Three spin-½ fermions in a tilted box with two barriers, in one dimension

Three spin-½ fermions (ħ = m = 1) move in the continuum between hard walls at x = ±3, in the potential v(x) = χ[−1.5, −0.5] + 0.2x + χ[0.5, 1.5], where χ is 1 on its interval and 0 elsewhere. They have the Gaussian repulsion w(r) = 4 exp(−r²). E is the lowest doublet, and E′ the lowest quartet.

Bounds, including those on one-particle levels and Onsager's cost, are rounded outwards (lower ones down, upper ones up). Tabulated gaps come from the printed numbers.

The lowest one-particle levels are:
orbital | free wavenumber | energy to first order in v | certified at least
1 | (1/6)π | 0.137 + 0.492 | 0.445
2 | (1/3)π | 0.548 + 0.471 | 0.907
3 | (1/2)π | 1.234 + 0.121 | 1.470
4 | (2/3)π | 2.193 + 0.402 | 2.643
Dropping w gives E ≥ 2 × 0.445 + 0.907 = 1.797.

Onsager: w is positive definite, so the three particles with countercharges 0.9, 0.9 and 0.7 at −2, 0 and 2 have energy ≥ 0, self-terms included. In place of their repulsion, v gains 0.9w(|x + 2|) + 0.9w(|x|) + 0.7w(|x − 2|), at a cost of ½(3 + 0.9² + 0.9² + 0.7²)w(0) + 1.44w(2) + 0.63w(4) ≤ 10.326. The new levels give E ≥ 2 × 3.605 + 3.835 − 10.326 = 0.719, worse than dropping w.

A preliminary trial state gives E ≤ 3.54. Bazley's inequality w ≥ P[P(w + c)⁻¹P]⁻¹P − c holds for any projection P and shift c > 0. If P keeps the orbital products with energy under the cutoff 3.54 + 3c, all others stay at or above 3.54, and a finite matrix gives the bound. Projected singly, the pairs in the orbitals (1,1,2), even or odd under exchange, would trade means for harmonic means:
pair | number | ⟨w⟩ | 1/⟨1/(w + 0.1)⟩ − 0.1
(1,1) even | 1 | 1.914 | 0.400
(1,2) odd | 1.5 | 1.198 − 0.854 ≈ 0.344 | 0.065
(1,2) even | 0.5 | 1.198 + 0.854 ≈ 2.052 | 0.328
First order is about 1.797 + 1.914 + 1.5 × 0.344 + 0.5 × 2.052 ≈ 5.253. The cutoff 3.84 keeps eight doublets and gives 3.011. The best trial state's main configurations in the first eight orbitals have these uncertified weights.
orbitals | energy | in that matrix's lowest state | in the best trial state
(1,1,3) | 2 × 0.445 + 1.470 = 2.360 | 0.3618 | 0.2993
(1,1,2) | 2 × 0.445 + 0.907 = 1.797 | 0.2668 | 0.2280
(2,2,3) | 2 × 0.907 + 1.470 = 3.284 | 0.1884 | 0.1549
(1,2,2) | 0.445 + 2 × 0.907 = 2.259 | 0.0993 | 0.1099
(2,3,3) | 0.907 + 2 × 1.470 = 3.847 | left out | 0.0479
(1,3,3) | 0.445 + 2 × 1.470 = 3.385 | 0.0524 | 0.0404
(1,2,3) | 0.445 + 0.907 + 1.470 = 2.822 | 0.0220 | 0.0254
all others | – | 0.0093 | 0.0942

Rayleigh–Ritz gives upper bounds, and gaps are relative to w's effect, 1.73.
c | cutoff | states | lower | upper | gap | time
0.1 | 3.84 | 8 | 3.01 | 3.90 | 51% | 20 ms
0.7 | 5.64 | 20 | 3.46 | 3.62 | 9.2% | 30 ms
2 | 9.54 | 64 | 3.5258 | 3.5344 | 0.50% | 30 ms
5 | 18.54 | 202 | 3.53116 | 3.53158 | 0.024% | 60 ms
10 | 33.54 | 548 | 3.531403 | 3.531453 | 0.0029% | 0.19 s
20 | 63.54 | 1518 | 3.531404 | 3.531452 | 0.0028% | 1.6 s
So 3.531404 ≤ E ≤ 3.531452. Even without w, the enclosures of the orbital energies would leave a gap of 5.6×10⁻⁵. The trial state has ⟨Σw⟩ ≈ 0.824 and largest natural occupations 1.414, 0.998, 0.570, 0.013.

The same method encloses the other state.
state | bound without w | main orbitals and weight | lower | upper | minus E
lowest quartet | 2.822 | (1,2,3), 93% | 3.628631 | 3.628678 | [0.097179, 0.097274]

Other repulsions give:
w | E | E′ − E
0.4 exp(−r²) | [2.12383, 2.12389] | [0.79978, 0.79990]
exp(−r²) | [2.52964, 2.52971] | [0.53382, 0.53395]
2 exp(−r²) | [2.99487, 2.99493] | [0.27843, 0.27855]
6 exp(−r²) | [3.88242, 3.88248] | [0.04132, 0.04143]